Sums of squares for the XZ chain with off-diagonal exchange in a field

Each site n ∈ ℤ has a spin ½, with Pauli matrices Xₙ, Yₙ, Zₙ, and

H = Σₙ [−XₙXₙ₊₁ + XₙZₙ₊₁ + ZₙXₙ₊₁ − 2 ZₙZₙ₊₁ − 0.5 Zₙ].

Bound the ground-state energy per site, e, by writing H as a constant plus squares.

Bounds are rounded outwards (lower ones down, upper ones up), but values after ≈ are rounded to the nearest. Gaps come from the printed numbers.

Term by term, e ≥ −5.5. Anticommuting terms do better, with a term shared among its translates where that helps: (X₁Z₂ − 0.5Z₁)² = 1.25 and (−X₁X₂ + 0.5Z₁X₂ + 0.5Z₂X₃ − 2Z₂Z₃)² = 5.5, so e ≥ −√1.25 − √5.5 ≥ −3.464.

A square A†A has a nonnegative mean, and a Pauli string's lies in [−1, 1]. Write ≃ for equality once summed over translates.
A = 10 − 6iY₂ − 2X₁X₂ + 5Z₂X₃ − 10Z₂Z₃ has A†A = 265 − 40X₁X₂ − 24X₁Z₂ − 60X₂X₃ + 120X₂Z₃ + 100Z₂X₃ − 200Z₂Z₃ ≃ 265 − 100X₁X₂ + 96X₁Z₂ + 100Z₁X₂ − 200Z₁Z₂.
The summand of H is then ≃ 0.01 A†A − 2.65 − 0.5 Z₁ + 0.04 X₁Z₂, so e ≥ −2.65 − 0.5 − 0.04 = −3.19.

A better choice:
B = 6 − 3iY₂ − X₁X₂ + 3Z₂X₃ − 6Z₂Z₃ has B†B = 91 − 12X₁X₂ − 6X₁Z₂ − 18X₂X₃ + 36X₂Z₃ + 36Z₂X₃ − 72Z₂Z₃ ≃ 91 − 30X₁X₂ + 30X₁Z₂ + 36Z₁X₂ − 72Z₁Z₂.
C = 3X₁ + 3iY₁ − Z₁X₂ + Z₁Z₂ has C†C = 20 − 18Z₁ − 6X₁X₂ + 6X₁Z₂.
The summand of H is then ≃ (1/36) B†B + (1/36) C†C − 37/12, so e ≥ −37/12 ≈ −3.0833.

Matrix-product states of bond dimension χ give e ≤ −3.062824 (χ = 2) and −3.062832 (χ = 4 to 32). From its unrounded means, the best has ⟨B†B⟩ = 0.496 and ⟨C†C⟩ = 0.24. With their weights these contribute 0.0138 + 0.0067 = 0.0205, which up to rounding is its excess over −37/12. The best product state found has −3.050413, which puts the correlation energy at about 0.012419. Gaps to −3.062832 below are fractions of that.

A semidefinite program finds the best squares built from all strings, of limited length, in a window of sites, with leftover terms of H bounded by their size:

most factors | most sites spanned | window | strings | e ≥ | gap | time
1 | 1 | 4 | 13 | −3.164 | 815% | 0.01 s
1 | 1 | 12 | 37 | −3.155 | 742% | 0.02 s
2 | 2 | 4 | 40 | −3.06303 | 1.6% | 0.02 s
2 | 2 | 10 | 112 | −3.062850 | 0.14% | 0.5 s
2 | 3 | 6 | 100 | −3.062840 | 0.064% | 0.3 s
3 | 3 | 4 | 112 | −3.06303 | 1.6% | 0.2 s
3 | 3 | 6 | 208 | −3.062834 | 0.016% | 2 s

So −3.062834 ≤ e ≤ −3.062832. The lower bound comes from the row (3, 3, 6), by a separate certificate that is not printed. The row (2, 3, 6) falls from −3.062840 to −3.062851 when the squares may not use Zₙ anywhere. Dropping the identity, Xₙ, Yₙ, ZₙZₙ₊₁, ZₙXₙ₊₁, XₙZₙ₊₁ or XₙXₙ₊₁ alone costs at most 0.000005. Other strings, which it uses no more than these, were not tested.

uncertified mean | best row's optimum | trial state
XₙXₙ₊₁ | 0.276 | 0.276
XₙZₙ₊₁ | −0.390 | −0.390
ZₙXₙ₊₁ | −0.390 | −0.390
ZₙZₙ₊₁ | 0.784 | 0.784
Zₙ | 0.876 | 0.876